Weighted clusters for the spin-1/2 Heisenberg model on a partly triangle-decorated square-octagon lattice, J = (1, 1, 0.3)

Spins 1/2 sit on the infinite square-octagon lattice with an extra site joined to both ends of each bond of one kind. Its 2D cell has eight sites (A1 to A4, B1 to B4), and A4(0,−1) is A4 shifted by (0,−1) cells. Each cell's 14 bonds form three symmetry classes:
class 1, J₁ = 1: A1–A2, A1–A3, A2–A4, A3–A4 (original bonds, making squares)
class 2, J₂ = 1: A1–B1, A1–B4, A2–B1, A2–B2, A3–B3, A3–B4, A4–B2, A4–B3 (making octagons)
class 3, J₃ = 0.3: A1–A4(0,−1), A2–A3(−1,0) (original bonds, making dimers)
H = Σ J Sᵢ·Sⱼ counts each bond once, with ħ = 1. Bound the ground-state energy per site, e.

Bounds are rounded outwards (lower ones down, upper ones up). Gaps and percentages come from the printed numbers.

Let c₁, c₂, c₃ be the means of ⟨S·S⟩ over each class. Then e = 0.5 c₁ + c₂ + 0.075 c₃. Adding angular momenta shows c₃ ≥ −3/4 on a bond and c₁ + 2c₂ ≥ −3/4 on a triangle (A1, A2, B1). Multiplying by 0.075 and 0.5 and summing gives e ≥ −0.4313.

Any state bounds e from above. These repeat a unit along the given cell vectors, perhaps with commuting or disjoint gates on top, so that interval arithmetic can evaluate them on the infinite lattice.
optimized unit | repeated by | e ≤
16 unentangled spins | (1,1) (1,−1) | −0.2062
16 spins with 28 commuting gates exp(−iθSᶻSᶻ), one a bond, in local axes | (1,1) (1,−1) | −0.375 + 10⁻⁶
one 16-site cluster | (1,1) (1,−1) | −0.3760
one 16-site cluster joined by three 4-site gates | (1,1) (1,−1) | −0.3776

For Anderson's cluster bound, spread one cell's total couplings, 4 for c₁, 8 for c₂ and 0.6 for c₃, over the matching terms in a cluster, to make an operator W. Averaged over its symmetry copies, ⟨W⟩ = 8e in the ground state, so e ≥ λ/8 for its lowest eigenvalue λ. The weights can be tuned, and other terms added with weights that cancel over equivalent places, since neither changes that average. These are six of 50 clusters tried with tuned weights, each the best trade-off of bound and simplicity in its size range, except V, picked as a weaker contrast:
I, A1 with its five neighbours: A1, A4(0,−1), A2, A3, B1, B4
II, a class-2 bond with its four neighbours and two further sites: A1, B1, A2, B4, A3, A4(0,−1), A4, B2
III, A1 with its five neighbours and five further sites: A1, A4(0,−1), A2, A3, A4, B1, B4, B2, B3, A2(1,0), A3(−1,0)
IV, a class-1 square with its eight neighbours: A1, A2, A4, A3, B1, B2, B3, B4, A1(0,1), A2(1,0), A3(−1,0), A4(0,−1)
V, an octagon with four of its 20 neighbours: A1, A2, A3(−1,0), A1(−1,0), A4(−1,−1), A3(−1,−1), A2(0,−1), A4(0,−1), B1, B2(0,−1), B4(−1,0), B3(−1,−1)
VI, A1 with its five neighbours and eight further sites: A1, A4(0,−1), A2, A3, A4, A1(0,1), B1, B4, B2, B3, B2(0,−1), B3(0,−1), A2(1,0), A3(−1,0)

The table has certified lower bounds on e, with the number of free weights in brackets. The gap is from a row's best bound to the best trial state's energy, relative to that energy's magnitude, 0.3776.
cluster | sites | bonds by class | equal weights | tuned weights | added pair terms | added four-site terms | gap | seconds
I | 6 | 2+4+1 | −0.4313 | −0.3907 (1) | none free | none free | 3.5% | 0.1
II | 8 | 4+6+1 | −0.4536 | −0.3884 (8) | −0.3854 (17) | −0.3819 (117) | 1.1% | 0.8
III | 11 | 4+8+3 | −0.3835 | −0.3823 (5) | −0.3814 (18) | not run | 1.0% | 0.8
IV | 12 | 4+8+4 | −0.3813 | none free | none free | none free | 0.98% | 0.2
V | 12 | 4+8+4 | −0.4056 | none free | none free | none free | 7.4% | 0.2
VI | 14 | 4+10+4 | −0.4154 | −0.3813 (7) | −0.3809 (28) | not run | 0.87% | 5
On VI, tuned weights close 90% of the gap from −0.4154 and added pair terms 1.1%. The 11 sites of III beat the 12 of V by 0.0242.

Number the sites of IV from 1 to 12. Equal weights put 1 for c₁ on 1–2, 1–4, 2–3, 3–4; 1 for c₂ on 1–5, 1–8, 2–5, 2–6, 3–6, 3–7, 4–7, 4–8; 0.15 for c₃ on 1–12, 2–11, 3–9, 4–10. For total Sᶻ = 0, 1, 2, 3, 4, W's lowest levels are −3.0503, −3.0503, −3.0503, −2.7536, −2.1507, and no other sector goes below the least of them. Interval Cholesky factorization proves W ≥ −3.0503, so e ≥ −0.3813.

The best lower bound is the table's entry for VI with added pair terms, whose certificate isn't printed. So −0.3809 ≤ e ≤ −0.3776, which is 0.1714 to 0.1747 below the unentangled state's −0.2062. Diagonalizing 16 sites with periods (1,1) (1,−1) gives an uncertified −0.3798.
uncertified mean | optimum of cluster VI | best trial state | difference × coefficient in e
c₁ | 0.0653 | 0.0250 | −0.0202
c₂ | −0.4010 | −0.3847 | 0.0163
c₃ | −0.1674 | −0.0732 | 0.0071
The last column adds up to 0.0032, which differs from cluster VI's gap of 0.0033 owing to rounding.

Reusing cluster IV, without added terms, at other values of J₃ gives these bounds, beside its uncertified means:
J₃ | e ≥ | c₁ | c₂ | c₃
−0.3 | −0.3793 | 0.06 | −0.40 | 0.11
−0.1 | −0.3755 | 0.08 | −0.41 | 0.04
0.1 | −0.3756 | 0.08 | −0.42 | −0.05
0.5 | −0.3933 | 0.04 | −0.38 | −0.29
0.7 | −0.4098 | 0.02 | −0.36 | −0.36
1.1 | −0.4505 | 0.001 | −0.33 | −0.45
Used as a trial state at another J₃, the original ground state has energy e + (0.25 c₃)(J₃ − 0.3), which can't be below that row's bound. Since e ≤ −0.3776, J₃ = 0.5 gives c₃ ≥ (−0.3933 + 0.3776)/0.05 ≥ −0.314 and J₃ = 0.1 gives c₃ ≤ (−0.3756 + 0.3776)/(−0.05) ≤ −0.040.